O(4) quantum rotors on the zigzag chain

Each site of the infinite zigzag chain (short bonds join i to i + 1, and long bonds i to i + 2) has a unit vector n with 4 components, whose squared angular momentum L² has levels l(l + 2). A site has 2 short bonds and 2 long bonds.
H = ½ Σ L_i² − 4 Σ_short n_i·n_j − Σ_long n_i·n_j.
Bound the ground-state energy per site, e.

Bounds are rounded outwards (lower ones down, upper ones up). Gaps come from the printed bounds.

Write the coupling as −5n·γn, where the matrix γ has 0.4 on short bonds and 0.1 on long bonds. Then −1 ≤ γ ≤ 1, and dropping L² gives e ≥ −5. Next give each bond the share |γ_ij| of its ends' kinetic energy. Its ground state is rotation invariant, and there it is |γ_ij| times the pendulum L² − 10 cos θ, with cos θ = n_i·n_j, which is tridiagonal on the zonal harmonics C_l, since cos θ C_l = ((l + 2)C_(l+1) + l C_(l−1))/(2l + 2). Its off-diagonal entries are negative, so putting any positive numbers in place of the C_l bounds it by the least ratio of a row's value to its C_l. Successive ratios C_l/C_(l−1) = 0.463, 0.296, 0.203, 0.177, 1, 1, … give at least −4.63. The shares add up to ½ per site, so e ≥ −2.315.

Completing a square gives L_i² ≥ div F_i − F_i² for any tangent field F_i. For a matrix B = b(γ), let F_i be the part of (Bn)_i tangent to the sphere, and s = n_i·(Bn)_i. Then L_i² ≥ 3(B_ii − s) + s² − (Bn)_i², and s² − 3s ≥ −9/4. What is left of H is a quadratic form in unit vectors, which its extreme eigenvalue bounds, so
e ≥ (3/2) tr b − 9/8 − ½ max(b² + 10γ),
with the trace taken per site and the maximum over −1 ≤ γ ≤ 1. Closed walks, with steps u = 0.4 and v = 0.1, give tr γ² = 2u² + 2v² = 0.34, tr γ³ = 6u²v = 0.096, tr γ⁴ = 6u⁴ + 24u²v² + 6v⁴ = 0.1926, tr γ⁵ = 40u⁴v + 60u²v³ = 0.112 and tr γ⁶ = 20u⁶ + 210u⁴v² + 180u²v⁴ + 20v⁶ = 0.13858, while tr γ = 0.
b = 2.73 − 1.83γ has tr b = 2.73 and b² + 10γ = 7.4529 + 0.0082γ + 3.3489γ² ≤ 10.81, so e ≥ −2.435.
b = 3.15 − 1.87γ − 0.74γ² has tr b = 2.8984 and b² + 10γ = 9.9225 − 1.781γ − 1.1651γ² + 2.7676γ³ + 0.5476γ⁴ ≤ 10.293, so e ≥ −1.924.
b = 3.19 − 1.65γ − 0.71γ² − 0.36γ³ has tr b = 2.91404 and b² + 10γ = 10.1761 − 0.527γ − 1.8073γ² + 0.0462γ³ + 1.6921γ⁴ + 0.5112γ⁵ + 0.1296γ⁶ ≤ 10.221, so e ≥ −1.865.
The spherical model's b = √(10.00733 − 10γ) has tr b ≥ 2.9254 by Gauss quadrature, so e ≥ −1.741.

From above, independent rotors with |ψ|² = exp(κ cos θ) have ⟨cos θ⟩ = m(κ) = I₂(κ)/I₁(κ) and energy (3/8)κm − 5m². At κ = 5.1, m = 0.72435 and e ≤ −1.238. The bound from a Jastrow state, |ψ|² = exp(−0.41 × potential energy), is only −0.783. If |ψ|² is the distribution of the directions of correlated Gaussian vectors, the bound is only −1.197.

The table collects the lower bounds, by the degree of b. Gaps to −1.238 are relative to the best trial state's |e|, 1.238.
method | e ≥ | gap | seconds
single bonds | −2.315 | 87% | –
degree 1 | −2.435 | 97% | 0.003
degree 2 | −1.924 | 55% | 0.004
degree 3 | −1.865 | 51% | 0.008
degree 5 | −1.785 | 44% | 0.01
degree 8 | −1.755 | 42% | 0.05
square root | −1.741 | 41% | 0.1
So −1.741 ≤ e ≤ −1.238. Second-order perturbation theory gives −(16 + 1)/12 ≈ −1.417, which isn't excluded. Spin waves give −5 + 3/2 × 2.923 ≈ −0.62, above a trial state.

With the coupling scaled, and the better lower bound's gap relative to the size of the upper bound:
factor | e ≥ (bonds) | e ≥ (square root) | e ≤ | state | gap
1/8 | −0.0639 | −0.0317 | −0.0215 | Jastrow | 47%
1/4 | −0.239 | −0.132 | −0.080 | Jastrow | 65%
1/2 | −0.799 | −0.518 | −0.314 | Gaussian | 65%
2 | −5.93 | −4.93 | −4.25 | product | 16%
4 | −13.98 | −12.36 | −11.46 | product | 7.9%
16 | −67.29 | −63.59 | −61.97 | product | 2.6%